A waveguide of width 2 with three bulges

x | 0 | 2 | 6 | 7 | 10 | 14 | 16 | 22 | 28 | 31 | 35 | 36 | 38
ceiling | 2 | 1 | 2 | 0 | 2 | −2 | 0 | 0 | −2 | −1 | 2 | 0 | −1
floor | 0 | −1 | −1 | −3 | −2 | −3 | −3 | −2 | −3 | −3 | −2 | −2 | −3

Two hard walls run straight between these heights, and level beyond them. Bound the eigenvalues λₙ of −∇² below the continuum.

Bounds are rounded outwards (lower ones down, upper ones up), and all levels with the potential V are rounded down. Gaps and percentages come from the printed numbers, and those over 300% keep two significant digits.

The continuum's edge is π²/4 = 2.467401. A cross-section of width w costs at least V = π²/w², so the lowest level of −f″ + Vf is a lower bound. Trial states f(x) times the local transverse ground state instead see W = V + (π²(a² + ab + b²)/3 + (a − b)²/4)/w², where a and b are the floor's and ceiling's slopes. So every level of −f″ + Wf is an upper bound (Born–Huang).

x | w | a, b | Ww²
0 to 2 | 2 | −1/2, −1/2 | 5π²/4 = 12.34
2 to 6 | 2 to 3 | 0, 1/4 | 49π²/48 + 1/64 = 10.09
6 to 7 | 3 | −2, −2 | 5π² = 49.35
7 to 10 | 3 to 4 | 1/3, 2/3 | 34π²/27 + 1/36 = 12.46
10 to 14 | 4 to 1 | −1/4, −1 | 23π²/16 + 9/64 = 14.33
14 to 16 | 1 to 3 | 0, 1 | 4π²/3 + 1/4 = 13.41
16 to 22 | 3 to 2 | 1/6, 0 | 109π²/108 + 1/144 = 9.968
22 to 28 | 2 to 1 | −1/6, −1/3 | 115π²/108 + 1/144 = 10.52
28 to 31 | 1 to 2 | 0, 1/3 | 28π²/27 + 1/36 = 10.26
31 to 35 | 2 to 4 | 1/4, 3/4 | 61π²/48 + 1/16 = 12.61
35 to 36 | 4 to 2 | 0, −2 | 7π²/3 + 1 = 24.03
36 to 38 | 2 | −1/2, −1/2 | 5π²/4 = 12.34

At the energy edge − κ², the solution that decays on the left starts with f′/f = κ. By Sturm, a level lies lower exactly if f has a node or ends with f′/f < −κ. In unit steps, integrate with each step's least V at κ = 1.3, and with its largest W at κ = 1. The integration carries unrounded values.

to x | w there | least V | f′/f | largest W | f′/f
1 | 2 | 2.467 | 1.300 | 3.084 | 1.248
2 | 2 | 2.467 | 1.300 | 3.084 | 1.270
3 | 9/4 | 1.950 | 1.106 | 2.523 | 1.055
4 | 5/2 | 1.579 | 0.927 | 1.993 | 0.791
5 | 11/4 | 1.305 | 0.769 | 1.615 | 0.531
6 | 3 | 1.097 | 0.624 | 1.334 | 0.252
7 | 3 | 1.097 | 0.583 | 5.483 | 1.948
8 | 10/3 | 0.888 | 0.442 | 1.384 | 0.620
9 | 11/3 | 0.734 | 0.275 | 1.121 | 0.133
10 | 4 | 0.617 | 0.081 | 0.926 | −0.457
11 | 13/4 | 0.617 | −0.081 | 1.357 | −1.089
12 | 5/2 | 0.934 | 0.074 | 2.293 | −3.199
13 | 7/4 | 1.579 | 0.673 | 4.679 | node
14 | 1 | 3.223 | 1.510 | 14.328 | –
15 | 2 | 2.467 | 1.315 | 13.409 | –
16 | 3 | 1.097 | 0.732 | 3.352 | –
17 | 17/6 | 1.097 | 0.614 | 1.242 | –
18 | 8/3 | 1.229 | 0.657 | 1.402 | –
19 | 5/2 | 1.388 | 0.753 | 1.595 | –
20 | 7/3 | 1.579 | 0.870 | 1.831 | –
21 | 13/6 | 1.813 | 0.997 | 2.123 | –
22 | 2 | 2.102 | 1.135 | 2.492 | –
23 | 11/6 | 2.467 | 1.287 | 3.129 | –
24 | 5/3 | 2.936 | 1.459 | 3.786 | –
25 | 3/2 | 3.553 | 1.658 | 4.674 | –
26 | 4/3 | 4.386 | 1.894 | 5.915 | –
27 | 7/6 | 5.552 | 2.181 | 7.726 | –
28 | 1 | 7.251 | 2.542 | 10.516 | –
29 | 4/3 | 5.552 | 2.189 | 10.263 | –
30 | 5/3 | 3.553 | 1.682 | 5.773 | –
31 | 2 | 2.467 | 1.325 | 3.695 | –
32 | 5/2 | 1.579 | 0.955 | 3.151 | –
33 | 3 | 1.097 | 0.667 | 2.017 | –
34 | 7/2 | 0.806 | 0.419 | 1.401 | –
35 | 4 | 0.617 | 0.172 | 1.029 | –
36 | 2 | 0.617 | 0.002 | 6.007 | –
37 | 2 | 2.467 | 1.121 | 3.084 | –
38 | 2 | 2.467 | 1.286 | 3.084 | –

The first ends above −1.3 with no node, so no level is below 0.7774. The second has a node, so λ₁ ≤ 1.468. These and finer steps give these levels, where with V only the first is a bound:

step | levels with V | with W
1 | 0.8828, 1.040, 1.330, 1.435, 1.737, 1.863, 1.994, 2.204 | 1.462, 1.789, 1.995, 2.119
1/4 | 0.9470, 1.158, 1.408, 1.533, 1.858, 2.057, 2.143, 2.335 | 1.328, 1.666, 1.681, 1.994, 2.327, 2.332
1/32 | 0.9687, 1.204, 1.433, 1.565, 1.897, 2.130, 2.187, 2.3737 | 1.296, 1.613, 1.635, 1.960, 2.270, 2.288

Cutting off a lead 1.5 widths down with a Robin wall of coefficient κ leaves a tail that costs at least its threshold minus κ². So λₙ is at least the smaller of that and the cut region's n-th level, which finite elements bound by Lehmann–Goerisch. The same functions, with tails that decay at the rate κ, give upper bounds. Binding is the edge minus the upper bound.

n | κ | lower | upper | binding/edge | gap/binding
1 | 1.136 | 1.17579 | 1.17580 | 52.3% | 0.00077%
2 | 1.005 | 1.45636 | 1.45637 | 41.0% | 0.00099%
3 | 0.9185 | 1.62352 | 1.62353 | 34.2% | 0.0012%
4 | 0.7734 | 1.86902 | 1.86907 | 24.2% | 0.0084%
5 | 0.6495 | 2.04540 | 2.04545 | 17.1% | 0.012%
6 | 0.4498 | 2.26503 | 2.26504 | 8.20% | 0.0049%
7 | 0.07119 | 2.462322 | 2.462327 | 0.21% | 0.099%

Neumann cuts at x = 0 and 38 leave level 8 at or above 2.772, so exactly seven levels lie below the edge. Of the binding energies of the first seven, in steps of 1/32, V gives 116%, 125%, 123%, 151%, 135%, 167% and 5500%, and W gives 91%, 85%, 99%, 85%, 47%, 89% and nothing. The stepped V also has one spurious level.